Delsarte–Yudin bounds for 14 particles on the sphere S² with the flat-topped repulsion exp(−(r/1.2)⁴)

N = 14 classical particles lie on the unit sphere in ℝ³, and r is the chord between two. The energy E sums exp(−(r/1.2)⁴) over all 91 pairs, and E₀ is its minimum. Particles may coincide.

Bounds are rounded outwards (lower ones down, upper ones up). Gaps and the slack on the trial come from the printed bounds, and shares of the slack are rounded so that they add up.

Write exp(−(r/1.2)⁴) as f(t), with t = x·y = 1 − r²/2. The zonal polynomials of S² are P₁ = t, P₂ = (3t² − 1)/2, P₃ = (5t³ − 3t)/2, P₄ = (35t⁴ − 30t² + 3)/8, P₅ = (63t⁵ − 70t³ + 15t)/8, … By the addition theorem, each structure factor S_k = 1 + (1/7) Σ_pairs P_k(t) is a sum of squares. For h = Σ c_k P_k,
E = 98 c₀ − 7 h(1) + Σ_pairs (f − h) + 7 Σ_(k≥1) c_k S_k,
so E₀ ≥ 98 c₀ − 7 h(1) if h ≤ f and c₁, c₂, … ≥ 0. Numerically f = 0.319 + 0.568 P₁ + 0.271 P₂ − 0.0438 P₃ − 0.0971 P₄ − 0.0309 P₅ + 0.00637 P₆ + … The negative P₃ term rules out h = f.

Linear programs find h, and interval arithmetic proves h ≤ f. The dual optimum (uncertified) gives a particle w partners at each contact point t, and its first negative S_k shows the least degree worth trying next.
degree | t (w) with w ≥ 0.01 | f(t) | lower bound | next S_k ≤ −0.002 (k ≤ 30) | seconds
1 | −0.077 (13) | 0.107 | 9.71 | S₂ = −5.4 | 0.08
2 | −1 (2), −0.075 (9.4), 1 (1.7) | 0.0004, 0.108, 1 | 18.688 | S₅ = −0.58 | 0.04
5 | −0.984 (2.1), −0.057 (9.3), 1 (1.6) | 0.001, 0.116, 1 | 18.747 | – | 0.09

The best of 300 descents puts the particles on 6 sites, to within r = 0.02: 2 sites holding 3 and 4 sites holding 2. Pairs of sites lie at t = −0.993 (×2), −0.990 (×1), −0.106 (×1), −0.048 (×4), −0.008 (×2), 0.054 (×4), 0.122 (×1). Its S_k start 0.038, 0.077, 0.43, 7.9, 0.17, 1.7. Its verified energy gives 18.747 ≤ E₀ ≤ 19.182. Random positions average 29.030, so the correlation energy (the amount that the upper bound saves) is 9.848. Relative to the correlation energy, the gap is 96% at degree 1, 5.0% at 2 and 4.4% at 5.

A short certificate is exactly
h = 0.2619 + 0.5 P₁ + 0.238 P₂,
with h ≤ f proved on 10 subintervals. It has h(1) = 0.9999 against f(1) = 1, so E₀ ≥ 18.666. Its slack on the trial is 0.516. From unrounded values, the S_k supply 50.6% of that, including S₁ (25.7%) and S₂ (24.9%). The table shares out the rest, assigning the trial's pairs to the nearest local minimum of f − h.
t | P₁, P₂ | f | h | pairs | share of slack
−1 | −1, 1 | 0.0004 | −0.0001 | 16 | 6.7%
−0.075 | −0.075, −0.492 | 0.1076 | 0.1074 | 65 | 42.5%
1 | 1, 1 | 1.0000 | 0.9999 | 10 | 0.2%

The same h gives E₀ ≥ 0.13095N² − 0.49995N for every N.
N | lower | trial's sites × occupancy | upper
12 | 12.857 | 6×2 | 12.980
13 | 15.631 | 1×3 + 5×2 | 16.020
14 | 18.666 | 2×3 + 4×2 | 19.182
15 | 21.964 | 3×3 + 3×2 | 22.469
16 | 25.524 | 4×3 + 2×2 | 26.046

Must particles come close? If all pairs have r ≥ r₀, h ≤ f is only needed there, and degree 30 gives E ≥ 18.832 for r₀ = 0.1, E ≥ 19.172 for r₀ = 0.2 and E ≥ 19.694 for r₀ = 0.3. The last exceeds the upper bound, so every ground state has a pair with r < 0.3.